The ground state's angular momentum in a quantum ring in a non-uniform field

The Hamiltonian H = (−i∇ − A)² acts on the continuum ring 1/3 < r < 1, with ∂ψ/∂r = 0 at r = 1/3 and ψ = 0 at r = 1. The field is B = 6 + 4r², in the hole too, plus a line of 0.25 flux quanta at the centre, so A_φ = 0.25/r + 3r + r³. Which angular factor e^(imφ) has the lowest level E, and what is E?

Bounds are rounded outwards (lower ones down, upper ones up). Gaps come from the printed numbers.

The enclosed flux is Φ = 0.25 + 3r² + r⁴ quanta, and sector m has the potential (m − Φ)²/r². Since 193/324 ≤ Φ ≤ 4.25, any m < 0 or m > 5 has a higher potential everywhere than the nearer of those two, and can't be lowest. Put r = 1/3 + (2/3)x and call the radial function f(x). For f > 0 obeying the boundary conditions, a sector's lowest level lies within the range of Hf/f (Barta). When its numerator and denominator are expanded in x^j(1 − x)^(n − j), with n the larger degree, Hf/f is a weighted mean of the ratios of their coefficients. Numerical solutions suggest separating the sectors at 11.

m = 1: Hf = [−(26244 + 104976x + 104976x²)f″ − (52488 + 104976x)f′ + (17161 − 121568x + 76960x² + 456448x³ + 380800x⁴ + 194560x⁵ + 83968x⁶ + 16384x⁷ + 4096x⁸)f]/(11664 + 46656x + 46656x²), with f′(0) = 0.
  f = (1 − x)(3 + 3x − 3x² − 2x³ + 2x⁴), f′ = −12x + 3x² + 16x³ − 10x⁴,
  Hf/f = (366411 + 1733811x + 2334117x² − 1323650x³ − 2690478x⁴ − 40320x⁵ − 1065792x⁶ − 131328x⁷ + 182016x⁸ + 184320x⁹ + 122880x¹⁰ + 24576x¹¹ + 8192x¹²)/(34992 + 174960x + 244944x² − 23328x³ − 209952x⁴ + 93312x⁶).
The ratios are 366411/34992 ≈ 10.47, 6130743/594864 ≈ 10.31, 45589164/4478976 ≈ 10.18, 197987545/19747152 ≈ 10.03, 557884197/56792016 ≈ 9.82, 1073233638/112324320 ≈ 9.55, 1441881000/156857472 ≈ 9.19, 1354596210/156134304 ≈ 8.68, 870709581/110259792 ≈ 7.90, 361801971/54109296 ≈ 6.69, 85214268/17635968 ≈ 4.83, 7591077/3464208 ≈ 2.19, −295245/314928 ≈ −0.94, all below 11.

m = 0: Hf = [−(26244 + 104976x + 104976x²)f″ − (52488 + 104976x)f′ + (37249 + 179104x + 419104x² + 539392x³ + 422272x⁴ + 194560x⁵ + 83968x⁶ + 16384x⁷ + 4096x⁸)f]/(11664 + 46656x + 46656x²).
  f = (1 − x)(5 + 5x − 5x² + x³), f′ = −20x + 18x² − 4x³,
  Hf/f = (711125 + 3811141x + 5324219x² + 2254593x³ + 2891904x⁴ + 806304x⁵ − 179328x⁶ − 48768x⁷ − 122880x⁸ + 22528x⁹ − 4096x¹⁰ + 4096x¹¹)/(58320 + 291600x + 408240x² + 11664x³ − 186624x⁴ + 46656x⁵).
The ratios are 711125/58320 ≈ 12.19, 11633516/933120 ≈ 12.47, 82547504/6531840 ≈ 12.64, 339009534/26430624 ≈ 12.83, 904608702/68840928 ≈ 13.14, 1660291992/121538880 ≈ 13.66, 2151444564/148879296 ≈ 14.45, 1976049756/126904320 ≈ 15.57, 1263395637/73961424 ≈ 17.08, 535806252/28133568 ≈ 19.05, 135550260/6298560 ≈ 21.52, 15470838/629856 ≈ 24.56, all above 11.

m = 2: Hf = [−(26244 + 104976x + 104976x²)f″ − (52488 + 104976x)f′ + (207025 − 422240x − 265184x² + 373504x³ + 339328x⁴ + 194560x⁵ + 83968x⁶ + 16384x⁷ + 4096x⁸)f]/(11664 + 46656x + 46656x²).
  f = (1 − x)(2 + 2x + 2x² − 5x³ + 2x⁴), f′ = −21x² + 28x³ − 10x⁴,
  Hf/f = (414050 + 671818x + 3448194x² + 121627x³ − 1828254x⁴ + 2296224x⁵ − 1162176x⁶ − 359808x⁷ − 85248x⁸ + 10240x⁹ + 94208x¹⁰ + 12288x¹¹ + 8192x¹²)/(23328 + 116640x + 209952x² + 128304x³ − 116640x⁴ − 139968x⁵ + 93312x⁶).
The ratios are 414050/23328 ≈ 17.75, 5640418/396576 ≈ 14.22, 38165492/3032640 ≈ 12.58, 162644557/13775184 ≈ 11.81, 470239839/41278896 ≈ 11.39, 955459584/85707072 ≈ 11.15, 1391019804/126157824 ≈ 11.03, 1461083022/132526368 ≈ 11.02, 1099173564/98630784 ≈ 11.14, 576754182/50785056 ≈ 11.36, 199436904/17216064 ≈ 11.58, 40501053/3464208 ≈ 11.69, 3641355/314928 ≈ 11.56, all above 11.

m = 3: Hf = [−(26244 + 104976x + 104976x²)f″ − (52488 + 104976x)f′ + (606841 − 722912x − 607328x² + 290560x³ + 297856x⁴ + 194560x⁵ + 83968x⁶ + 16384x⁷ + 4096x⁸)f]/(11664 + 46656x + 46656x²).
  f = (1 − x)(3 + 3x + 5x² − 5x³), f′ = 4x − 30x² + 20x³,
  Hf/f = (1715547 + 491595x + 5342045x² + 799011x³ + 2343168x⁴ + 5966688x⁵ + 872064x⁶ − 215424x⁷ − 491520x⁸ − 325632x⁹ − 61440x¹⁰ − 20480x¹¹)/(34992 + 174960x + 338256x² + 314928x³ − 233280x⁵).
The ratios are 1715547/34992 ≈ 49.03, 19362612/559872 ≈ 34.58, 104613080/4012416 ≈ 26.07, 354064446/17006112 ≈ 20.82, 826170786/47239200 ≈ 17.49, 1389290616/89906112 ≈ 15.45, 1720185660/119112768 ≈ 14.44, 1574049996/109454976 ≈ 14.38, 1044245115/68152752 ≈ 15.32, 475497540/27293760 ≈ 17.42, 131771124/6298560 ≈ 20.92, 16415622/629856 ≈ 26.06, all above 11.

m = 4: Hf = [−(26244 + 104976x + 104976x²)f″ − (52488 + 104976x)f′ + (1216609 − 1023584x − 949472x² + 207616x³ + 256384x⁴ + 194560x⁵ + 83968x⁶ + 16384x⁷ + 4096x⁸)f]/(11664 + 46656x + 46656x²).
  f = (1 − x)(1 + x + 5x² − 4x³), f′ = 8x − 27x² + 16x³,
  Hf/f = (1006657 + 140537x + 8204053x² − 4007748x³ − 189024x⁴ + 5286912x⁵ + 729984x⁶ + 47616x⁷ − 337920x⁸ − 249856x⁹ − 45056x¹⁰ − 16384x¹¹)/(11664 + 58320x + 151632x² + 233280x³ + 46656x⁴ − 186624x⁵).
The ratios are 1006657/11664 ≈ 86.30, 11213764/186624 ≈ 60.09, 64975558/1376352 ≈ 47.21, 242251299/6146928 ≈ 39.41, 612156150/18219168 ≈ 33.60, 1075475556/37044864 ≈ 29.03, 1338249600/52114752 ≈ 25.68, 1191263274/50365152 ≈ 23.65, 753944193/32624208 ≈ 23.11, 326475360/13436928 ≈ 24.30, 86933250/3149280 ≈ 27.60, 10569771/314928 ≈ 33.56, all above 11.

m = 5: Hf = [−(26244 + 104976x + 104976x²)f″ − (52488 + 104976x)f′ + (2036329 − 1324256x − 1291616x² + 124672x³ + 214912x⁴ + 194560x⁵ + 83968x⁶ + 16384x⁷ + 4096x⁸)f]/(11664 + 46656x + 46656x²).
  f = (1 − x)(1 + x + 5x² − 4x³), f′ = 8x − 27x² + 16x³,
  Hf/f = (1826377 + 659585x + 11659837x² − 9215076x³ − 821472x⁴ + 6199296x⁵ + 854400x⁶ + 213504x⁷ − 337920x⁸ − 249856x⁹ − 45056x¹⁰ − 16384x¹¹)/(11664 + 58320x + 151632x² + 233280x³ + 46656x⁴ − 186624x⁵).
The ratios are 1826377/11664 ≈ 156.58, 20749732/186624 ≈ 111.18, 118706422/1376352 ≈ 86.25, 426756987/6146928 ≈ 69.43, 1027066662/18219168 ≈ 56.37, 1704152196/37044864 ≈ 46.00, 1983896064/52114752 ≈ 38.07, 1634024826/50365152 ≈ 32.44, 948178953/32624208 ≈ 29.06, 376164000/13436928 ≈ 27.99, 92916882/3149280 ≈ 29.50, 10727235/314928 ≈ 34.06, all above 11.

So the ground state has m = 1. Polynomials fitted to flatten Hf/f about the numerical energies, checked exactly, for it and for m = 2, which lies about 2.85 higher:
degree | E ≥ | E ≤ | m = 2 level ≥ | ≤ | E's gap/splitting | seconds
3 | 8 | 21 | 8 | 26 | 4.6 | 0.01
4 | 7.9 | 12.6 | 9 | 23 | 1.6 | 0.01
6 | 9.277 | 9.294 | 11.73 | 12.59 | 0.0060 | 0.02
8 | 9.278 | 9.293 | 12.05 | 12.22 | 0.0053 | 0.03
11 | 9.28460 | 9.28496 | 12.1281 | 12.1349 | 1.3e-4 | 0.03
15 | 9.2847754 | 9.2847788 | 12.131400 | 12.131478 | 1.2e-6 | 0.07

The candidate sectors' lowest levels are about 13.901 (m = 0), 9.285 (m = 1), 12.131 (m = 2), 20.410 (m = 3), 31.617 (m = 4) and 44.530 (m = 5).

The lowest sector as B is scaled, with the flux line fixed:
factor | m | lower | upper
0.3 | 1 | 9.3173 | 9.3174
0.55 | 1 | 8.8924 | 8.8925
0.85 | 1 | 8.9956 | 8.9958
1 | 1 | 9.2847 | 9.2848
1.1 | 1 | 9.5606 | 9.5607
So E is lower at factor 0.55 than at 0.3, although the field is stronger.